Classical Heisenberg spins on the diamond lattice, with J₁, J₂, J₄, J₅ and J₆

The infinite diamond lattice has sites (0,0,0), (1,1,1), repeated with periods (2,2,0), (2,0,2) and (0,2,2), with metric R² = x² + y² + z². Each site has a classical unit vector S in three dimensions, and H = Σ J Sᵢ·Sⱼ, counting each pair once, with couplings labelled by symmetry class.

class | R² | example | pairs per site
1 | 3 | (0,0,0) to (1,1,1) | 2
2 | 8 | (0,0,0) to (2,2,0) | 6
4 | 16 | (0,0,0) to (4,0,0) | 3
5 | 19 | (0,0,0) to (3,3,1) | 6
6 | 24 | (0,0,0) to (4,2,2) | 12

Bound the ground-state energy per site, E₀, for (J₁, J₂, J₄, J₅, J₆) = (−6, −3, −1, 2, 1), (−8, −1, 2, −1, 1), (−8, 5, 7, 2, 6) and (−6, 3, 1, −1, 1).

Decimal bounds are rounded outwards (lower ones down, upper ones up). The field that saturates the spins is rounded up, and gaps come from the printed bounds.

The Luttinger–Tisza method relaxes |S| = 1 on every site to ⟨|S|²⟩ = 1 on average. The energy is then a quadratic form in Fourier modes, so E₀ ≥ min λ(k), where λ is the lowest eigenvalue of Λ = ½ Σ J e^(ik·r), summed over the separations r from one sublattice to another. Here k·r = ux + vy + wz, and the sublattices are those of (0,0,0) and (1,1,1). The nonzero upper entries are
Λ₁₁ = Λ₂₂ = 2J₂(cos 2u cos 2v + cos 2u cos 2w + cos 2v cos 2w) + J₄(cos 4u + cos 4v + cos 4w) + 4J₆(cos 4u cos 2v cos 2w + cos 2u cos 4v cos 2w + cos 2u cos 2v cos 4w)
Λ₁₂ = 2J₁(cos u cos v cos w − i sin u sin v sin w) + 2J₅(cos 3u cos 3v cos w − i sin 3u sin 3v sin w + cos 3u cos v cos 3w − i sin 3u sin v sin 3w + cos u cos 3v cos 3w − i sin u sin 3v sin 3w)

Symmetric points of the zone, with some exact eigenvalues, are:
k₁ = (0°, 0°, 0°): 6J₂ + 3J₄ + 12J₆ − 2J₁ − 6J₅, 2J₁ + 6J₂ + 3J₄ + 6J₅ + 12J₆
k₂ = (90°, 0°, 0°): 3J₄ − 2J₂ − 4J₆ (×2)
k₃ = (90°, 45°, 0°): J₄ + 4J₆ − 2J₂ (×2)
k₄ = (45°, 45°, 45°): −J₁ − 3J₄ − 3J₅, J₁ − 3J₄ + 3J₅

For (−6, −3, −1, 2, 1), in terms of each class's mean C = ⟨Sᵢ·Sⱼ⟩, the energy per site is E = −12C₁ − 18C₂ − 3C₄ + 12C₅ + 12C₆ ≥ −57. A squared sum of the spins a, b, c, … of a cluster is never negative, and averaging it over the cluster's symmetry images constrains these means. Brackets give the classes of its pairs. Elaborate squares can do better than simple ones, but are listed only where they match the best bound from λ.
On the rectangle a (0,0,0), b (4,0,0), c (0,2,2), d (4,2,2) [ac, bd in class 2; ab, cd in 4; ad, bc in 6], ⟨|a − b − c + d|²⟩ = 4 − 4C₂ − 4C₄ + 4C₆, so L₁ = 1 − C₂ − C₄ + C₆ ≥ 0.
On the triangle a (0,0,0), b (1,1,1), c (3,3,1) [ab in 1; bc in 2; ac in 5], L₂ = ⟨|a − b + c|²⟩ = 3 − 2C₁ − 2C₂ + 2C₅ ≥ 0.
On the tetrahedron a (2,0,−2), b (0,0,0), c (2,2,0), d (−1,−1,1) [bd in 1; ab, ac, bc in 2; ad, cd in 5], L₃ = ⟨|a − b + c + 2d|²⟩ = 7 − 4C₁ − 2C₂ + 8C₅ ≥ 0.
On the tetrahedron a (0,0,0), b (2,2,0), c (1,1,1), d (2,0,2) [ac, bc, cd in 1; ab, ad, bd in 2], L₄ = ⟨|a + b − 2c + d|²⟩ = 7 − 12C₁ + 6C₂ ≥ 0.
On the centred triangle a (0,2,−2), b (−2,−2,0), c (0,0,0), d (2,0,2) [ac, bc, cd in 2; ab, ad, bd in 6], ⟨|a + b − c + d|²⟩ = 4 − 6C₂ + 6C₆, so L₅ = 2 − 3C₂ + 3C₆ ≥ 0. So E + 25 = 3L₁ + 3L₂ + (3/4)L₃ + (1/4)L₄ + 3L₅ ≥ 0.
In floating point, λ = −9, −1, 9, 3 at the symmetric points. The least found is −22.3657, at k = (46.8°, 0°, 0°). A grid of N steps along each reciprocal period misses at most B(2π/N)²/8, where B sums bounds on Λ's second derivatives in those phases. With B = 279/2, the grids N = 8, 64, 8192 (refined only where needed, in interval arithmetic) have the least λ = −22.3137, −22.3484, −22.36567, and so prove E₀ ≥ −33.1, −22.52, −22.3657, in 0.7 s.
Coplanar spins at azimuth k·r + φ on the site at r (one φ for each sublattice), with k = (46.8°, 0°, 0°), φ = (0°, 0°), all at polar angle 90° (as whenever none is given), have C = (0.68455, 0.29147, 0.33596, −0.28549, −0.37257) and E ≤ −22.3656. So −22.3657 ≤ E₀ ≤ −22.3656. Relative to the size of the upper bound, the gaps were 155% (bonds), 12% (squares) and 0.00045% (Luttinger–Tisza, all from the grid and rounding). The lower bound used only ⟨|S|²⟩ = 1, so it holds for every mode. The uniform mode has eigenvalue −9, so at magnetization M, E ≥ −22.3657 + 13.3657M², and a field h ≥ 26.74, which adds −hM, saturates the spins.

For (−8, −1, 2, −1, 1), E = −16C₁ − 6C₂ + 6C₄ − 6C₅ + 12C₆ ≥ −46.
On a (2,0,−2), b (−2,−2,0), c (0,0,0), d (−2,2,0), e (2,0,2) [ac, bc, cd, ce in 2; ae, bd in 4; ab, ad, be, de in 6], L₆ = ⟨|a + b − c + d + e|²⟩ = 5 − 8C₂ + 4C₄ + 8C₆ ≥ 0.
On the square a (2,−2,0), b (0,0,0), c (4,0,0), d (2,2,0) [ab, ac, bd, cd in 2; ad, bc in 4], ⟨|b + c − a − d|²⟩ = 4 − 8C₂ + 4C₄, so L₇ = 1 − 2C₂ + C₄ ≥ 0.
On the tetrahedron a (3,−3,−1), b (0,0,0), c (1,1,1), d (2,0,2) [bc, cd in 1; bd in 2; ab, ad in 5; ac in 6], L₈ = ⟨|a − b + 2c − d|²⟩ = 7 − 8C₁ + 2C₂ − 4C₅ + 4C₆ ≥ 0.
On a (−2,−2,0), b (0,0,0), c (1,1,1), d (2,0,2), e (0,2,2) [bc, cd, ce in 1; ab, bd, be, de in 2; ac in 5; ad, ae in 6], ⟨|a + b − 2c + d + e|²⟩ = 8 − 12C₁ + 8C₂ − 4C₅ + 4C₆, so L₉ = 2 − 3C₁ + 2C₂ − C₅ + C₆ ≥ 0. So E + 77/4 = (1/4)L₄ + (3/4)L₆ + 3L₇ + (5/4)L₈ + L₉ ≥ 0.
Here λ = −10, 4, 8, −17 at the symmetric points. The least found is −17.5396, at k = (30.9°, 30.9°, 30.9°). With B = 891/8, the grids N = 8, 64, 8192 have the least λ = −17.4781, −17.5396, −17.5396, and so prove E₀ ≥ −26.1, −17.68, −17.5397, in 1 s.
Coplanar spins with k = (30.9°, 30.9°, 30.9°), φ = (0°, 27.4°) have C = (0.6232, 0.2233, −0.5534, 0.2375, −0.1236) and E ≤ −17.5396. So −17.5397 ≤ E₀ ≤ −17.5396. The gaps were 162% (bonds), 9.8% (squares) and 0.00057% (Luttinger–Tisza, all from the grid and rounding).

For (−8, 5, 7, 2, 6), E = −16C₁ + 30C₂ + 21C₄ + 12C₅ + 72C₆ ≥ −151.
On the centred tetrahedron a (0,0,0), b (2,2,0), c (1,1,1), d (2,0,2), e (0,2,2) [ac, bc, cd, ce in 1; ab, ad, ae, bd, be, de in 2], ⟨|a + b − 2c + d + e|²⟩ = 8 − 16C₁ + 12C₂, so L₁₀ = 2 − 4C₁ + 3C₂ ≥ 0.
On a (2,4,−2), b (0,0,0), c (4,0,0), d (0,2,2), e (4,2,2) [bd, ce in 2; bc, de in 4; ab, ac, ad, ae, be, cd in 6], L₁₁ = ⟨|a + b + c + d + e|²⟩ = 5 + 4C₂ + 4C₄ + 12C₆ ≥ 0.
On a (1,−1,−1), b (0,0,0), c (−2,2,0), d (−2,0,2), e (0,2,2) [ab in 1; bc, bd, be, cd, ce, de in 2; ac, ad, ae in 5], ⟨|2a − b + c + d + e|²⟩ = 8 − 4C₁ + 12C₅, so L₁₂ = 2 − C₁ + 3C₅ ≥ 0.
On the sites of L₁₁, ⟨|2a + b + c + d + e|²⟩ = 8 + 4C₂ + 4C₄ + 20C₆, so L₁₃ = 2 + C₂ + C₄ + 5C₆ ≥ 0. So E + 349/8 = 3L₁₀ + (33/8)L₁₁ + 4L₁₂ + (9/2)L₁₃ ≥ 0.
Here λ = 119, −13, 21, −23 at the symmetric points. The least found is −79/2, at k = (60°, 0°, 0°). With B = 1935/4, the grids N = 8, 64, 8192 have the least λ = −36.0665, −39.4373, −39.5000, and so prove E₀ ≥ −73.4, −40.03, −39.5001, in 0.9 s.
Coplanar spins with k = (60°, 0°, 0°), φ = (0°, 0°) have C = (1/2, 0, 1/2, −1/2, −1/2) and E = −79/2. So −39.5001 ≤ E₀ ≤ −79/2. The gaps were 282% (bonds), 10% (squares) and 0.00025% (Luttinger–Tisza, all from the grid and rounding).

For (−6, 3, 1, −1, 1), E = −12C₁ + 18C₂ + 3C₄ − 6C₅ + 12C₆ ≥ −51.
On a (0,0,0), b (4,0,0), c (2,2,0), d (0,−2,2), e (4,−2,2), f (2,2,4) [ac, ad, bc, be in 2; ab, cf, de in 4; ae, af, bd, bf, cd, ce, df, ef in 6], ⟨|a + b + c + d + e + f|²⟩ = 6 + 8C₂ + 6C₄ + 16C₆, so L₁₄ = 3 + 4C₂ + 3C₄ + 8C₆ ≥ 0.
On the sites of L₁₂, ⟨|b + c + d + e − 2a|²⟩ = 8 − 4C₁ + 12C₂ − 12C₅, so L₁₅ = 2 − C₁ + 3C₂ − 3C₅ ≥ 0.
On the sites of L₉, L₁₆ = ⟨|a + b − c + d + e|²⟩ = 5 − 6C₁ + 8C₂ − 2C₅ + 4C₆ ≥ 0. So E + 51/4 = L₉ + (5/6)L₁₀ + L₁₄ + (7/6)L₁₅ + (3/4)L₁₆ ≥ 0.
Here λ = 15, −7, −1, −12 at the symmetric points. The least found is −12, at k₄. With B = 945/8, the grids N = 8, 64, 8192 each have the least λ = −12, and so prove E₀ ≥ −21.2, −12.15, −12.0001, in 0.8 s.
Collinear spins with k = (45°, 45°, 45°), φ = (0°, 45°) have C = (1/2, 0, −1, 1/2, 0) and E = −12. So −12.0001 ≤ E₀ ≤ −12. The gaps were 325% (bonds), 6.3% (squares) and 0.00083% (Luttinger–Tisza, all from the grid and rounding).